Adding strictly correlated electrons to 5 sites of a triangular lattice

A finite lattice model has any number of electrons, at most one per site. Along two unit vectors at 60°, the sites are A (0,0), B (1,0), C (5,0), D (4,1), E (5,1):

  A B       C
           D E

The Coulomb pair energy 60/r is rounded to w = 60, 17, 15, 13, 12, 11 at squared distances r² = 1, 13, 16, 21, 25, 31. For 0 ≤ x ≤ 0.7 the mean occupations are ρ = A 0.8, B x, C 0.4, D 0.9, E 0.3 + x. A plan is a mixture of configurations (lists of occupied sites) with these means, and V(x) is the least mean repulsion of any plan.

The pair energies are
   B  C  D  E
A 60 12 13 11
B    15 17 13
C       60 60
D          60

Lower bounds. For a potential u on the sites, let c be the least of repulsion minus summed u over the 32 configurations. Averaging over a plan gives V(x) ≥ c + Σ u_i ρ_i(x), a line of slope u_B + u_E. Each u below is optimal at the stated x, and a configuration that attains c is in brackets.
1. At x = 0, u = (25, 27, 72, 73, 71) has c = 85 − 170 = −85 (ACD) and Σuρ = 135.8 + 98x, so V ≥ 50.8 + 98x.
2. At x = 0.7, u = (84, 90, 132, 135, 131) has c = 171 − 437 = −266 (ABCE) and Σuρ = 280.8 + 221x, so V ≥ 14.8 + 221x.
3. Lines 1 and 2 cross at x ≈ 0.29, where u = (71, 77, 74, 77, 73) has c = 84 − 221 = −137 (ABE) and Σuρ = 177.6 + 150x, so V ≥ 40.6 + 150x.
4. Lines 1 and 3 cross at x ≈ 0.20, where u = (25, 29, 72, 75, 71) has c = 85 − 172 = −87 (ACD) and Σuρ = 137.6 + 100x, so V ≥ 50.6 + 100x.
5. Lines 2 and 3 cross at x ≈ 0.36, where u = (84, 90, 87, 90, 86) has c = 171 − 347 = −176 (ABCE) and Σuρ = 208.8 + 176x, so V ≥ 32.8 + 176x.

Upper bounds. At both ends, and wherever the highest line changes, a plan attains it:
x = 0: 0.4 AD + 0.2 ADE + 0.2 CD + 0.1 ACD + 0.1 ACE costs 0.4·13 + 0.2·84 + 0.2·60 + 0.1·85 + 0.1·83 = 50.8.
Lines 1 and 4, x = 0.2/2 = 0.1: 0.3 ACD + 0.3 ADE + 0.2 AD + 0.1 BE + 0.1 CD costs 0.3·85 + 0.3·84 + 0.2·13 + 0.1·13 + 0.1·60 = 60.6.
Lines 4 and 3, x = 10/50 = 0.2: 0.4 ACD + 0.4 ADE + 0.1 BD + 0.1 BE costs 0.4·85 + 0.4·84 + 0.1·17 + 0.1·13 = 70.6.
Lines 3 and 5, x = 7.8/26 = 0.3: 0.4 ACD + 0.3 ADE + 0.2 BDE + 0.1 ABE costs 0.4·85 + 0.3·84 + 0.2·90 + 0.1·84 = 85.6.
Lines 5 and 2, x = 18/45 = 0.4: 0.3 ACD + 0.3 ADE + 0.2 BDE + 0.1 ABCE + 0.1 ABDE costs 0.3·85 + 0.3·84 + 0.2·90 + 0.1·171 + 0.1·174 = 103.2.
x = 0.7: 0.4 ABDE + 0.3 ACDE + 0.2 BDE + 0.1 ABCE costs 0.4·174 + 0.3·216 + 0.2·90 + 0.1·171 = 169.5.
Mixing neighbouring plans attains it in between, so V is exact throughout. Its greatest sag below its end-to-end chord is 16.07, and relative to that the largest gap was 31% with 2 lines and 10% with 3 or 4.

At a kink two potentials are optimal, so their difference stops a combination of counts n from fluctuating:
x | slope | in every optimal plan
0.1 | 98 → 100 | n(BD) = 1
0.2 | 100 → 150 | 24n(B) + 23n(A) + n(CDE) = 25, and also n(AB) = 1
0.3 | 150 → 176 | n(ABCDE) = 3
0.4 | 176 → 221 | n(CDE) = 2
For any bias b between 100 and 150, V(x) − bx is least at x = 0.2. Of the slope's overall rise of 123, the kink where the total number is sharp carries 26 at x = 0.3 (three electrons).